XY chain of five spins with a staggered mode

With Pauli matrices X, Y, Z, and no cut-off on the quanta, whose energy is the unit,
H = h + a†a + gV(a + a†), g = 0.4,
h = 0.5(X₁X₂ + Y₁Y₂ + X₂X₃ + Y₂Y₃ + X₃X₄ + Y₃Y₄ + X₄X₅ + Y₄Y₅),
V = Z₁ − Z₂ + Z₃ − Z₄ + Z₅.
Enclose the lowest energy E.

Bounds are rounded outwards (lower ones down, upper ones up). Gaps come from the printed numbers.

h has the lowest level −2.732. With |A|² = A†A, dropping |a + gV|² leaves h − 0.16V² ≥ −5.011, where
V² = 5 − 2(Z₁Z₂ − Z₁Z₃ + Z₁Z₄ − Z₁Z₅ + Z₂Z₃ − Z₂Z₄ + Z₂Z₅ + Z₃Z₄ − Z₃Z₅ + Z₄Z₅).
The bound ignores the commutators
C = [h, V] = 2i(X₁Y₂ − Y₁X₂ − X₂Y₃ + Y₂X₃ + X₃Y₄ − Y₃X₄ − X₄Y₅ + Y₄X₅),
D = [V, C] = −8(X₁X₂ + Y₁Y₂ + X₂X₃ + Y₂Y₃ + X₃X₄ + Y₃Y₄ + X₄X₅ + Y₄Y₅),
C†C = 32 − 8(Z₁Z₂ − X₁X₃ − Y₁Y₃ + Z₂Z₃ − X₂X₄ − Y₂Y₄ + Z₃Z₄ − X₃X₅ − Y₃Y₅ + Z₄Z₅) + 8(X₁Y₂X₃Y₄ − X₁Y₂Y₃X₄ − Y₁X₂X₃Y₄ + Y₁X₂Y₃X₄ − X₁Y₂X₄Y₅ + X₁Y₂Y₄X₅ + Y₁X₂X₄Y₅ − Y₁X₂Y₄X₅ + X₂Y₃X₄Y₅ − X₂Y₃Y₄X₅ − Y₂X₃X₄Y₅ + Y₂X₃Y₄X₅).

Eigenstates have ⟨[H, Va]⟩ = ⟨(C − V)a − gV²⟩ = 0. Adding cg times this and its adjoint turns the square into |a + g(1 − c)V − gcC|², and leaves h − g²[(1 + c²)V² − c(1 − c)D + c²C†C]. Its lowest level, a lower bound on E for any c, is at least −4.884 at c = 0.03, −4.821 at 0.05, −4.737 at 0.1, −4.766 at 0.15 and −4.917 at 0.2 (near the best of eleven values tried, 10 ms in all). For c = 0.1 the operator is
h − 0.1616V² + 0.0144D − 0.0016C†C = −0.8592 + 0.3848(X₁X₂ + Y₁Y₂ + X₂X₃ + Y₂Y₃ + X₃X₄ + Y₃Y₄ + X₄X₅ + Y₄Y₅) + 0.336(Z₁Z₂ + Z₂Z₃ + Z₃Z₄ + Z₄Z₅) − 0.0128(X₁X₃ + Y₁Y₃ + X₂X₄ + Y₂Y₄ + X₃X₅ + Y₃Y₅) − 0.3232(Z₁Z₃ − Z₁Z₄ + Z₁Z₅ + Z₂Z₄ − Z₂Z₅ + Z₃Z₅) − 0.0128(X₁Y₂X₃Y₄ − X₁Y₂Y₃X₄ − Y₁X₂X₃Y₄ + Y₁X₂Y₃X₄ − X₁Y₂X₄Y₅ + X₁Y₂Y₄X₅ + Y₁X₂X₄Y₅ − Y₁X₂Y₄X₅ + X₂Y₃X₄Y₅ − X₂Y₃Y₄X₅ − Y₂X₃X₄Y₅ + Y₂X₃Y₄X₅).

The adiabatic bound works with the coordinate q = (a + a†)/2 instead. The zero-point energy of an oscillator of frequency κ gives a†a ≥ (1 − κ²)q² − (1 − κ)/2, and what is left can be minimized at each q. The lowest level of h + 0.8qV is concave in q, so it lies above its chords, and its slope is at most 4 in size. At q = 0, ±0.4, …, ±2.4 it is at least −2.733, −3.354, −4.419, −5.711, −7.12, −8.592, −10.101. With κ = 0.05 the worst piece is −1.232 − 3.68q + 0.9975q² − 0.475, at q ≈ 1.845, so E ≥ −5.102. A finer and wider grid gives −5.096 at κ = 0.05, and a coherent state at q = 1.8 gives E ≤ −4.609.

Ritz gives −3.252 with 1 quantum, −3.685 with 2, −4.256 with 4, −4.616 with 8 and −4.6473966 with 16. From below, E ≥ x if every 32×32 pivot Fₙ = h + n − x − (n + 1)g²VFₙ₊₁⁻¹V is positive, where a completed square shows Fₙ ≥ n/2 for large n. With that and Ritz at 31 quanta, E is in [−4.6473996, −4.6473995] (60 ms). Relative to the shift from h's level (≈ 1.92) the gaps are 19% (square), 4.7% (commutator) and 23% (adiabatic).

uncertified means | h | V² | D | C†C
lowest level at c = 0 | −1.89 | 19.51 | 30.22 | 52.52
at c = 0.1 | −1.51 | 21.53 | 24.22 | 57.25
Ritz state, with ⟨a†a⟩ ≈ 3.3 | −1.26 | 22.38 | 20.18 | 63.93

As g varies, with the lower bounds on the left:
g | square | commutator (c) | adiabatic (κ) | E | coherent state
0.1 | −2.825 | −2.784 (0.2) | −2.872 (0.82) | [−2.767, −2.766] | −2.743
0.2 | −3.136 | −2.973 (0.2) | −3.130 (0.5) | [−2.904, −2.903] | −2.811
0.3 | −3.792 | −3.497 (0.15) | −3.744 (0.15) | [−3.378, −3.377] | −3.286
0.4 | −5.011 | −4.737 (0.1) | −5.096 (0.05) | [−4.648, −4.647] | −4.609
0.6 | −9.465 | −9.323 (0.05) | −9.774 (0.05) | [−9.285, −9.284] | −9.274
0.8 | −16.261 | −16.180 (0.03) | −16.657 (0) | [−16.159, −16.158] | −16.155